A two-dimensional donor in a disc with a magnetic field and a Robin wall: Temple and Lehmann bounds

In effective atomic units, H = ½(−i∇ + A)² − 1/r acts in the 2D continuum region r < 3, with ∂ψ/∂r = −0.25ψ at r = 3. The vector potential A_φ = 0.25r describes a uniform field B = 0.5. States go as e^(imφ). Enclose E, the lowest level with m = 0. Levels are counted within that sector.

Bounds, including intermediate ones, are rounded outwards (lower ones down, upper ones up). Gaps and percentages come from the printed numbers.

If E < ρ ≤ E₂, the second level, then (H − E)(H − ρ) ≥ 0. That gives Temple's E ≥ ⟨H⟩ − variance/(ρ − ⟨H⟩) whenever ⟨H⟩ < ρ. Here ½(m/r + A_φ)² = 0.03125r². A polynomial with one node whose local energy Hψ/ψ is proved to exceed −0.06 shows that E₂ does too. Rounding down, take ρ = −0.1.

Put r = 3x and write the radial function as f(x). On 0 < x < 1,
  Hf = [−16x f″ − 16f′ − (96 − 81x³)f]/(288x).
The measure is x dx, and f needs f′(1) = −(3/4)f(1). In two dimensions ⟨H²⟩ diverges without the cusp f′(0) = −6f(0), so that is imposed too. The first four basis functions are
  f₁ = 11 − 66x + 39x²,  Hf₁ = 40/3 − 13x + (99/32)x² − (297/16)x³ + (351/32)x⁴
  f₂ = 15x² − 11x³,  Hf₂ = −10/3 + ½x + (11/3)x² + (135/32)x⁴ − (99/32)x⁵
  f₃ = 19x³ − 15x⁴,  Hf₃ = −(19/2)x + 7x² + 5x³ + (171/32)x⁵ − (135/32)x⁶
  f₄ = 23x⁴ − 19x⁵,  Hf₄ = −(184/9)x² + (337/18)x³ + (19/3)x⁴ + (207/32)x⁶ − (171/32)x⁷
i, j | ⟨fᵢ, fⱼ⟩ | ⟨fᵢ, Hfⱼ⟩ | ⟨Hfᵢ, Hfⱼ⟩
1, 1 | 1039/10 | −179941/26880 | 1126315/86016
1, 2 | −3323/140 | 2293/1792 | −3630791/860160
2, 2 | 307/56 | −1593/8960 | 5401573/3870720
1, 3 | −5751/280 | 941/5376 | −56481329/14192640
2, 3 | 403/84 | 587/3360 | 6212549/4392960
3, 3 | 103/24 | 80303/147840 | 106585951/61501440
1, 4 | −3025/168 | −392087/887040 | −15379513/3870720
2, 4 | 1529/360 | 98995/266112 | ≈1.49011677
3, 4 | 1913/495 | 49041/64064 | 40678333/19768320
4, 4 | 2329/660 | 53213077/51891840 | ≈2.65182647

Alone, f₁ has ⟨H⟩ ≈ −0.06, which isn't below −0.1, so it gives no lower bound.
The 2×2 secular equation 6180864ε² − 5545552ε − 445011 = 0 has roots −0.074122 and 0.97134 (rounded up), so E ≤ −0.074122.
The 3×3 secular equation ε³ + 0.287739ε² − 2.74956ε − 0.160429 ≈ 0 has roots −1.7809, −0.058065 and 1.5514 (rounded up), so E ≤ −1.7809. Lehmann's vector, which maximizes the Temple bound, is near
  f = 10f₁ + 74f₂ − 33f₃ = 110 − 660x + 1500x² − 1441x³ + 495x⁴,
  Hf = −340/3 + (441/2)x + (3421/48)x² − (2805/8)x³ + (3375/8)x⁴ − (12969/32)x⁵ + (4455/32)x⁶,
with ⟨H⟩ ≈ −1.594 and variance 1.377. Subtracting 1.377/1.494 ≈ 0.922 gives E ≥ −2.516.
The 4×4 secular equation ε⁴ − 4.13563ε³ − 5.67815ε² + 13.1503ε + 0.782884 ≈ 0 has roots −1.9809, −0.058136, 1.4339 and 4.7409 (rounded up), so E ≤ −1.9809. Lehmann's vector is near
  f = 2f₁ + 18f₂ − 15f₃ + 5f₄ = 22 − 132x + 348x² − 483x³ + 340x⁴ − 95x⁵,
  Hf = −100/3 + (251/2)x − (19445/144)x² − (1333/72)x³ + (3109/24)x⁴ − (4347/32)x⁵ + (765/8)x⁶ − (855/32)x⁷,
with ⟨H⟩ ≈ −1.9727 and variance 0.1007. Subtracting 0.1007/1.873 ≈ 0.0538 gives E ≥ −2.0265.

More polynomials close the gap, which is given relative to Δ = E₂ − E ≈ 1.93:
functions | Ritz upper | Temple with Ritz's vector | Lehmann lower | gap/Δ | seconds
1 | −0.06 | no bound | no bound | – | 0.002
2 | −0.07 | no bound | no bound | – | 0.002
3 | −1.78 | −2.57 | −2.52 | 0.38 | 0.004
4 | −1.980 | −2.028 | −2.025 | 0.023 | 0.005
6 | −1.98879 | −1.98897 | −1.98896 | 8.8e-5 | 0.008
8 | −1.98880965 | −1.98880994 | −1.98880989 | 1.2e-7 | 0.01
11 | −1.9888096630767 | −1.9888096630818 | −1.9888096630804 | 1.9e-12 | 0.02

At ρ = −0.1, raising the lower bound from −2.025 to −1.9888096630804 closes 80% of the 4-function gap.

The sector's lowest level of H + g/r is concave in g, with slope ⟨1/r⟩. Local-energy bounds put it above −1.607 at g = 0.1, above −2.411 at g = −0.1 and below −1.988 at g = 0. The two chords give 3.81 ≤ ⟨1/r⟩ ≤ 4.23.